A bulk donor with Rashba coupling, in a Zeeman field

In effective atomic units, H = ½p² + 0.4(σ_xp_y − σ_yp_x) − 0.05σ_z − 1/r, with Pauli matrices σ. Enclose E, the lowest level with J_z = L_z + σ_z/2 = 1/2 and even parity in z, in the 3D continuum.

Bounds, including intermediate ones, are rounded outwards (lower ones down, upper ones up), and each ε up to which W ≥ 0 is proved is rounded down. Gaps and percentages come from the printed numbers.

Without the attraction, H₀ has the lowest band ½p² − √((0.4p_y)² + (0.4p_x)² + 0.05²). At its minimum the spin makes an angle with the field whose cosine is 0.3125, and the energy is E₀ = −0.4²/2 − 0.05²/0.32 ≈ −0.08781.

Absorbing the coupling into a matrix gauge field costs at most (0.16 + 0.16)/2, so the diamagnetic inequality gives E ≥ −0.5 − 0.16 − 0.05 = −0.71. Giving 0.355p² to the attraction puts its lowest level in this sector, n = 1, at −0.5/0.71. Then the band of H₀ − 0.355p² starts at −0.4²/0.58 − 0.29·0.05²/0.32 ≥ −0.2782. Together, E ≥ −0.9825. From above, the trial function e^(−λr) with nℓ, m, spin = 1s, 0, ↑ has ⟨H⟩ = 0.5λ² − λ − 0.05, and λ = 1 gives E ≤ −0.55.

To prove E ≥ ε, show that H − ε has no negative eigenvalue. For a share t of the kinetic energy, write H − ε = [t(p² + λ²)/2 − 1/r] + W. The bracket is diagonal in the Sturmians, which are Coulomb functions with the common exponent λ and ⟨1/r⟩ = 1. Its entries are tλn − 1, with n = radial nodes + ℓ + 1, so only the first few are negative. If W ≥ 0, then W ≥ WP(PWP)⁻¹PW for any projector P (Aronszajn), and with P on a few Sturmians that leaves a finite matrix. For one function φ, with w = ⟨s, Wφ⟩ on each Sturmian s, the determinant changes sign, so that one negative eigenvalue is lifted, if ⟨φ, Wφ⟩ + Σw²/(tλn − 1) < 0. Sturmians left out of a table have w = 0.

Take t = 0.66, λ = 1.2 and ε = −0.719. Then the band of H₀ − 0.33p² starts at −0.4²/0.68 − 0.34·0.05²/0.32 ≥ −0.23796. That is at least ε + tλ²/2 = −0.2438, so W ≥ 0. For the single Sturmian φ with nℓ, m, spin = 1s, 0, ↑,
  Wφ = [0.408/r − 0.001 + 0.4(σ_xp_y − σ_yp_x) − 0.05σ_z]φ.
The table has each operator's element between s and φ at λ = 1. By scaling, w is their sum with the weights −0.001/1.2 ≈ −8.3333e-4, 0.4 and −0.05/1.2 ≈ −0.041667, plus 0.408 for s = φ.
s (nℓ, m, spin) | overlap | σ_xp_y − σ_yp_x | σ_z | w | tλn − 1 | w²/(tλn − 1)
1s, 0, ↑ | 1 | 0 | 1 | 0.3655 | −0.208 | −0.6423
2s, 0, ↑ | −√2/2 | 0 | −√2/2 | 0.03005 | 0.584 | 0.0015
2p, 1, ↓ | 0 | −1 | 0 | −0.4000 | 0.584 | 0.2740
The last column and ⟨φ, Wφ⟩ = 0.3655 add up to −0.0013 < 0. That lifts the bracket's only negative entry, so E ≥ −0.719.

A mixture φ = Σ c·s does better, at t = 0.68, λ = 1.1 and ε = −0.68. Then the band of H₀ − 0.34p² starts at −0.4²/0.64 − 0.32·0.05²/0.32 = −0.2525. That covers ε + tλ²/2 = −0.2686. With ⟨X⟩ for ⟨s, Xφ⟩ at λ = 1.1,
  w = ⟨s, Wφ⟩ = 0.352·n·c + 0.075⟨1⟩ + 0.4⟨σ_xp_y − σ_yp_x⟩ − 0.05⟨σ_z⟩.
s (nℓ, m, spin) | c | ⟨1⟩ | ⟨σ_xp_y − σ_yp_x⟩ | ⟨σ_z⟩ | w | tλn − 1 | w²/(tλn − 1)
1s, 0, ↑ | 4 | 3.6364 | −1.0000 | 3.6364 | 1.0989 | −0.252 | −4.7920
2s, 0, ↑ | 0 | −2.5713 | 0 | −2.5713 | −0.064283 | 0.496 | 0.00833
2p, 1, ↓ | 1 | 1.8182 | −4.0000 | −1.8182 | −0.66873 | 0.496 | 0.90161
3s, 0, ↑ | 0 | 0 | 0.57735 | 0 | 0.23094 | 1.244 | 0.042872
3p, 1, ↓ | 0 | −0.90909 | 0 | 0.90909 | −0.11364 | 1.244 | 0.0104
3d, 0, ↑ | 0 | 0 | −0.81650 | 0 | −0.32660 | 1.244 | 0.085746
Here Σ cw = 3.727 and the last column sums to −3.743. Their total is negative, so E ≥ −0.68.

Now P takes all Sturmians with n ≤ N. The upper bound is Rayleigh–Ritz's in the same shells, with its own λ, and both are checked in interval arithmetic.
N | functions | λ | t | lower | upper | gap/binding | seconds, given λ
1 | 1 | 1.2 | 0.66 | −0.719 | −0.55 | 0.29 | 0.009
2 | 3 | 1.2 | 0.63 | −0.6788 | −0.6704 | 0.014 | 0.01
3 | 6 | 1.2 | 0.63 | −0.67659 | −0.67599 | 0.0010 | 0.009
5 | 15 | 1.2 | 0.63 | −0.67645002 | −0.6764486 | 2.4e-6 | 0.009
7 | 28 | 1.2 | 0.63 | −0.6764497419 | −0.6764497394 | 4.2e-9 | 0.01
With E₀ = −0.0878125, the binding energy obeys 0.5886372394 ≤ E₀ − E ≤ 0.5886372419, and relative gaps use its lower end. The earlier lower bounds fall short of the best upper one by 5.7% (diamagnetic inequality), 52% (shared kinetic energy), 7.2% (one-function projection) and 0.60% (mixture).

Perturbation theory from −1/2 adds −0.05 at first order, and −0.16 (ℓ = 1) at second order. Its total, −0.7100, is below the best lower bound by 5.7% of the binding energy.

At N = 3 and λ = 1.2, a small t leaves more Sturmians with tλn < 1, and a large t makes W ≥ 0 fail sooner:
t | 1/(tλ) | W ≥ 0 is proved up to ε = | lower
0.06 | 13.9 | −0.1357 | none found
0.2 | 4.17 | −0.2503 | none found
0.3 | 2.78 | −0.3358 | −0.6795
0.63 | 1.32 | −0.6728 | −0.67659
0.81 | 1.03 | −1.0058 | −1.006

The best Ritz function's moments (uncertified), with the first trial's in brackets, are ⟨1/r⟩ ≈ 1.04 (1.00), ⟨r⟩ ≈ 1.42 (1.50), ⟨σ_xp_y − σ_yp_x⟩ ≈ −0.603 (0) and ⟨σ_z⟩ ≈ 0.706 (1.00). The weights of ℓ = 0, 1 and 2 are 0.8482, 0.1465 and 0.0050, with the rest at higher ℓ.

Other levels, bounded the same way:
sector | level | lower | upper | level − E ≥ | ≤
J_z = −1/2, even in z | 1 | −0.61319 | −0.61318 | 0.06325 | 0.06327
J_z = 3/2, even in z | 1 | −0.30982 | −0.30981 | 0.36662 | 0.36664
J_z = −3/2, even in z | 1 | −0.28869 | −0.28868 | 0.38775 | 0.38777

The sector's lowest level of H + gσ_z is concave in g, and its slope is the mean ⟨σ_z⟩. So the chords between lower bounds at ±g and E ≤ −0.6764497394 enclose that mean.
g | lower at g | lower at −g | mean ≥ | ≤
0.01 | −0.6694482301 | −0.6835734404 | 0.700 | 0.713
0.002 | −0.6750394536 | −0.6778649163 | 0.7051 | 0.7076
0.0002 | −0.6763084923 | −0.6765910403 | 0.70623 | 0.70651